A lower bound worked in full for NPN⁻, (4e, 4o)

The model geometry is linear, with these bond lengths in Å: each P–N 1.52. H is the Coulomb Hamiltonian of 4 electrons in the 4 natural orbitals of a ¹Ag CASSCF/cc-pVDZ solution, with 13 inner orbitals (5 ag, 4 b₁u, 2 b₂u, 2 b₃u) kept full.

Orbitals (D2h labels; main atomic weights):
1 (b₂g), 2 (b₃g): nonbonding π; N 2p 95%
3 (b₂u), 4 (b₃u): π*(P–N); N 2p 54%, P 3p 44%

With E_pq = Σ_σ a†_pσ a_qσ, and leaving out the constant energy of the nuclei and inner orbitals, H = Σ h_pq E_pq + ½ Σ (pq|rs)(E_pq E_rs − δ_qr E_ps). The integrals below, rounded to whole millihartrees (mEh), define this finite model, whose lower bounds say nothing about the continuum. Those not related to them by permutation symmetry are zero.
h₁₁ = −1243, h₂₂ = −1243, h₃₃ = −896, h₄₄ = −896
(11|11) = 401, (22|22) = 401, (33|33) = 395, (44|44) = 395, (11|22) = 371, (11|33) = 361, (11|44) = 386, (22|33) = 386, (22|44) = 361, (33|44) = 367
(12|12) = 15, (13|13) = 10, (14|14) = 132, (23|23) = 132, (24|24) = 10, (34|34) = 14
(12|34) = 12, (13|24) = 10, (14|23) = 113

Enclose its lowest singlet energy E by a trial state and a certificate short enough to check.

Energy bounds are rounded outwards (lower ones down, upper ones up), and floors on eigenvalues and the certificate's constant are rounded down. Gaps come from the printed energies.

The determinant Φ with occupations |2200⟩ has E₀ = 2h₁₁ + 2h₂₂ + (11|11) + (22|22) + 4(11|22) − 2(12|12) = −2716. These orthogonal functions have its spin:
E₃₂E₄₁Φ, with squared norm 4 and coupling to Φ −2(13|24) + 4(14|23) = 432
E₃₂²Φ/2, with coupling to Φ (23|23) = 132, lies −2h₂₂ + 2h₃₃ − (22|22) + (33|33) − 4(11|22) + 4(11|33) + 2(12|12) − 2(13|13) = 658 above it
E₄₁²Φ/2, with coupling to Φ (14|14) = 132
E₃₁²E₄₂²Φ/4, with coupling to Φ 0
On Φ and these, H − E₀ has the lower triangle [0; 432, 3638; 132, 428, 658; 132, 428, 0, 658; 0, 432, 132, 132, 1362]. The coefficients 1, −0.09, −0.14, −0.14, 0.05 give E ≤ −2716 − 79.0264/1.0741 ≤ −2789.57. Full CI, which is numerically exact, gives E ≤ −2790.966, so the correlation energy E₀ − E is 74.966 mEh.

On 4 electrons, H is a sum over pairs of K = (h + h′)/3 + v, where h and h′ act on the pair's two electrons and v is their repulsion. A singlet has on average 3 singlet and 3 triplet pairs. Each costs at least K's lowest eigenvalue for its spin (the D condition). The normalized pair 11 has 2×(−1243)/3 + 401 = −427.7, and 12 has (−1243 − 1243)/3 + 371 ± 15. Here are K's blocks, as rounded lower triangles, each with a floor on its eigenvalues that was proved by exact elimination.
Singlet 11, 22, 33, 44: [−427.7; 15.0, −427.7; 10.0, 132.0, −202.3; 132.0, 10.0, 14.0, −202.3] ≥ −496.0
Singlet 12, 34: [−442.7; 123.0, −216.3] ≥ −496.7
Singlet 13, 24: [−342.0; 125.0, −342.0] ≥ −467.0
Singlet 14, 23: [−195.0; 22.0, −195.0] ≥ −217.0
Triplet 12, 34: [−472.7; −103.0, −244.3] ≥ −512.3
Triplet 13, 24: [−362.0; −101.0, −362.0] ≥ −463.0
Triplet 14, 23: [−459.0; 2.0, −459.0] ≥ −461.0
So E ≥ −3×496.7 − 3×512.3 = −3027.0, a gap of 315% of the correlation energy.

Holes give the Q condition. The full shell has the Fock elements F₁₁ = −1243 + 401 + 2×371 − 15 + 2×361 − 10 + 2×386 − 132 = 1237, F₂₂ = −1243 + 401 + 2×371 − 15 + 2×386 − 132 + 2×361 − 10 = 1237, F₃₃ = −896 + 395 + 2×361 − 10 + 2×386 − 132 + 2×367 − 14 = 1571 and F₄₄ = −896 + 395 + 2×386 − 132 + 2×361 − 10 + 2×367 − 14 = 1571, and the energy tr(h + F) = 1338. Its 4 holes have −F for h and the same repulsion, and form 3 singlet and 3 triplet pairs.
Singlet 11, 22, 33, 44: [−423.7; 15.0, −423.7; 10.0, 132.0, −652.3; 132.0, 10.0, 14.0, −652.3] ≥ −719.4
Singlet 12, 34: [−438.7; 123.0, −666.3] ≥ −720.1
Singlet 13, 24: [−565.0; 125.0, −565.0] ≥ −690.0
Singlet 14, 23: [−418.0; 22.0, −418.0] ≥ −440.0
Triplet 12, 34: [−468.7; −103.0, −694.3] ≥ −734.3
Triplet 13, 24: [−585.0; −101.0, −585.0] ≥ −686.0
Triplet 14, 23: [−682.0; 2.0, −682.0] ≥ −684.0
So E ≥ 1338 − 3×720.1 − 3×734.3 = −3025.2, a gap of 312%.

Subtracting squares first does better. Let γ_pq = ⟨E_pq⟩ and Γ_pq,rs = Σ_στ ⟨a†_pσ a†_qτ a_sτ a_rσ⟩ = Γ_qp,sr = Γ_rs,pq in a real state, so that ⟨H⟩ = Σ h_pq γ_pq + ½ Σ (pr|qs) Γ_pq,rs. ‖B‖² is ⟨B†B⟩ summed over any spin components, P†_pq = a†_p↑a†_q↓ + a†_q↑a†_p↓ (one term if p = q), and σ_pq = a†_p σ a_q with Pauli's matrices.
s₁ = ‖E₁₄ + E₂₃ + 0.32E₃₂ + 0.32E₄₁‖² = 0.1024γ₁₁ + 0.1024γ₂₂ + γ₃₃ + γ₄₄ + 1.1024Γ₁₄,₄₁ + 1.1024Γ₂₃,₃₂ + 0.64Γ₁₁,₄₄ + 1.28Γ₁₂,₄₃ + 2.2048Γ₁₃,₄₂ + 0.64Γ₂₂,₃₃
s₂ = ‖P†₁₁ + P†₂₂ + 0.17P†₃₃ + 0.17P†₄₄‖² = 2.0578 − γ₁₁ − γ₂₂ − 0.0289γ₃₃ − 0.0289γ₄₄ + 0.5Γ₁₁,₁₁ + 0.5Γ₂₂,₂₂ + 0.01445Γ₃₃,₃₃ + 0.01445Γ₄₄,₄₄ + Γ₁₁,₂₂ + 0.17Γ₁₁,₃₃ + 0.17Γ₁₁,₄₄ + 0.17Γ₂₂,₃₃ + 0.17Γ₂₂,₄₄ + 0.0289Γ₃₃,₄₄
s₃ = ‖E₁₃ + E₂₄‖² = γ₃₃ + γ₄₄ + Γ₁₃,₃₁ + Γ₂₄,₄₂ + 2Γ₁₄,₃₂
s₄ = ‖E₁₄ − E₂₃ + 0.04E₃₂ − 0.04E₄₁‖² = 0.0016γ₁₁ + 0.0016γ₂₂ + γ₃₃ + γ₄₄ + 1.0016Γ₁₄,₄₁ + 1.0016Γ₂₃,₃₂ − 0.08Γ₁₁,₄₄ + 0.16Γ₁₂,₄₃ − 2.0032Γ₁₃,₄₂ − 0.08Γ₂₂,₃₃
s₅ = ‖σ₁₄ + σ₂₃ − 0.18σ₃₂ − 0.18σ₄₁‖² = 0.0972γ₁₁ + 0.0972γ₂₂ + 3γ₃₃ + 3γ₄₄ − 2.0648Γ₁₄,₁₄ − 1.0324Γ₁₄,₄₁ − 2.0648Γ₂₃,₂₃ − 1.0324Γ₂₃,₃₂ + 1.08Γ₁₁,₄₄ + 1.44Γ₁₂,₃₄ + 0.72Γ₁₂,₄₃ − 4.1296Γ₁₃,₂₄ − 2.0648Γ₁₃,₄₂ + 1.08Γ₂₂,₃₃
s₆ = ‖E₁₂ − E₂₁ + 0.97E₄₃ − 0.97E₃₄‖² = γ₁₁ + γ₂₂ + 0.9409γ₃₃ + 0.9409γ₄₄ + 2Γ₁₂,₂₁ + 1.8818Γ₃₄,₄₃ − 2Γ₁₁,₂₂ + 3.88Γ₁₃,₂₄ − 3.88Γ₁₄,₂₃ − 1.8818Γ₃₃,₄₄
s₇ = ‖E₁₂ + E₂₁ + 0.98E₃₄ + 0.98E₄₃‖² = γ₁₁ + γ₂₂ + 0.9604γ₃₃ + 0.9604γ₄₄ + 2Γ₁₂,₂₁ + 1.9208Γ₃₄,₄₃ + 2Γ₁₁,₂₂ + 3.92Γ₁₃,₂₄ + 3.92Γ₁₄,₂₃ + 1.9208Γ₃₃,₄₄
s₈ = ‖P†₂₂ − P†₁₁ + 0.14P†₃₃ − 0.14P†₄₄‖² = 2.0392 − γ₁₁ − γ₂₂ − 0.0196γ₃₃ − 0.0196γ₄₄ + 0.5Γ₁₁,₁₁ + 0.5Γ₂₂,₂₂ + 0.0098Γ₃₃,₃₃ + 0.0098Γ₄₄,₄₄ − Γ₁₁,₂₂ − 0.14Γ₁₁,₃₃ + 0.14Γ₁₁,₄₄ + 0.14Γ₂₂,₃₃ − 0.14Γ₂₂,₄₄ − 0.0196Γ₃₃,₄₄

In ⟨H⟩ − 159.1s₁ − 40s₂ − 35.3s₃ − 46.8s₄ − 13.1s₅ − 13s₆ − 6s₇ − 12s₈, these coefficients change:
constant: −2.0578×40 − 2.0392×12 ≥ −106.79
γ₁₁: −1243 − 0.1024×159.1 + 40 − 0.0016×46.8 − 0.0972×13.1 − 13 − 6 + 12 ≈ −1227.64
γ₂₂: −1243 − 0.1024×159.1 + 40 − 0.0016×46.8 − 0.0972×13.1 − 13 − 6 + 12 ≈ −1227.64
γ₃₃: −896 − 159.1 + 0.0289×40 − 35.3 − 46.8 − 3×13.1 − 0.9409×13 − 0.9604×6 + 0.0196×12 ≈ −1193.1
γ₄₄: −896 − 159.1 + 0.0289×40 − 35.3 − 46.8 − 3×13.1 − 0.9409×13 − 0.9604×6 + 0.0196×12 ≈ −1193.1
Γ₁₁,₁₁: 200.5 − 0.5×40 − 0.5×12 = 174.5
Γ₁₂,₂₁: 15 − 2×13 − 2×6 = −23
Γ₁₃,₃₁: 10 − 35.3 = −25.3
Γ₁₄,₁₄: 386 + 2.0648×13.1 ≈ 413.05
Γ₁₄,₄₁: 132 − 1.1024×159.1 − 1.0016×46.8 + 1.0324×13.1 ≈ −76.74
Γ₂₂,₂₂: 200.5 − 0.5×40 − 0.5×12 = 174.5
Γ₂₃,₂₃: 386 + 2.0648×13.1 ≈ 413.05
Γ₂₃,₃₂: 132 − 1.1024×159.1 − 1.0016×46.8 + 1.0324×13.1 ≈ −76.74
Γ₂₄,₄₂: 10 − 35.3 = −25.3
Γ₃₃,₃₃: 197.5 − 0.01445×40 − 0.0098×12 ≈ 196.8
Γ₃₄,₄₃: 14 − 1.8818×13 − 1.9208×6 ≈ −21.99
Γ₄₄,₄₄: 197.5 − 0.01445×40 − 0.0098×12 ≈ 196.8
Γ₁₁,₂₂: 15 − 40 + 2×13 − 2×6 + 12 = 1
Γ₁₁,₃₃: 10 − 0.17×40 + 0.14×12 = 4.88
Γ₁₁,₄₄: 132 − 0.64×159.1 − 0.17×40 + 0.08×46.8 − 1.08×13.1 − 0.14×12 ≈ 11.29
Γ₁₂,₃₄: 20 − 1.44×13.1 ≈ 1.14
Γ₁₂,₄₃: 226 − 1.28×159.1 − 0.16×46.8 − 0.72×13.1 ≈ 5.43
Γ₁₃,₂₄: 24 + 4.1296×13.1 − 3.88×13 − 3.92×6 ≈ 4.14
Γ₁₃,₄₂: 226 − 2.2048×159.1 + 2.0032×46.8 + 2.0648×13.1 ≈ −3.99
Γ₁₄,₂₃: 24 + 3.88×13 − 3.92×6 = 50.92
Γ₁₄,₃₂: 20 − 2×35.3 = −50.6
Γ₂₂,₃₃: 132 − 0.64×159.1 − 0.17×40 + 0.08×46.8 − 1.08×13.1 − 0.14×12 ≈ 11.29
Γ₂₂,₄₄: 10 − 0.17×40 + 0.14×12 = 4.88
Γ₃₃,₄₄: 14 − 0.0289×40 + 1.8818×13 − 1.9208×6 + 0.0196×12 ≈ 26.02
Sharing each, unrounded, among its equal moments gives new integrals, and a new K.
Singlet 11, 22, 33, 44: [−469.43; 1.00, −469.43; 4.88, 11.29, −401.79; 11.29, 4.88, 26.02, −401.79] ≥ −471.38
Singlet 12, 34: [−470.43; 3.28, −450.39] ≥ −470.96
Singlet 13, 24: [−471.21; 0.08, −471.21] ≥ −471.30
Singlet 14, 23: [−470.61; 0.16, −470.61] ≥ −470.77
Triplet 12, 34: [−424.43; −2.15, −406.41] ≥ −424.69
Triplet 13, 24: [−420.61; 4.06, −420.61] ≥ −424.68
Triplet 14, 23: [−317.12; 50.76, −317.12] ≥ −367.89
So E ≥ −106.79 − 3×471.38 − 3×424.69 = −2795.00, a gap of 5.4%, and with the short trial state −2795.00 ≤ E ≤ −2789.57.

What each square buys, with the weights optimized afresh each time:
square | E ≥ with those up to it | E ≥ with all but it
s₁ | −2823.5 | −3012
s₂ | −2801.8 | −2818.2
s₃ | −2800.6 | −2799.0
s₄ | −2799.8 | −2799.6
s₅ | −2797.7 | −2798.6
s₆ | −2796.7 | −2797.0
s₇ | −2795.4 | −2796.7
s₈ | −2794.3 | −2795.4

A semidefinite program over all squares of aa, a†a† and a†a (DQG) certifies −2793.69 (a gap of 3.6%, in 0.06 s). Adding T1 and T2′, the sums of two squares of cubic operators whose three-electron terms cancel, gives −2791.863 (a gap of 1.2%, in 0.1 s).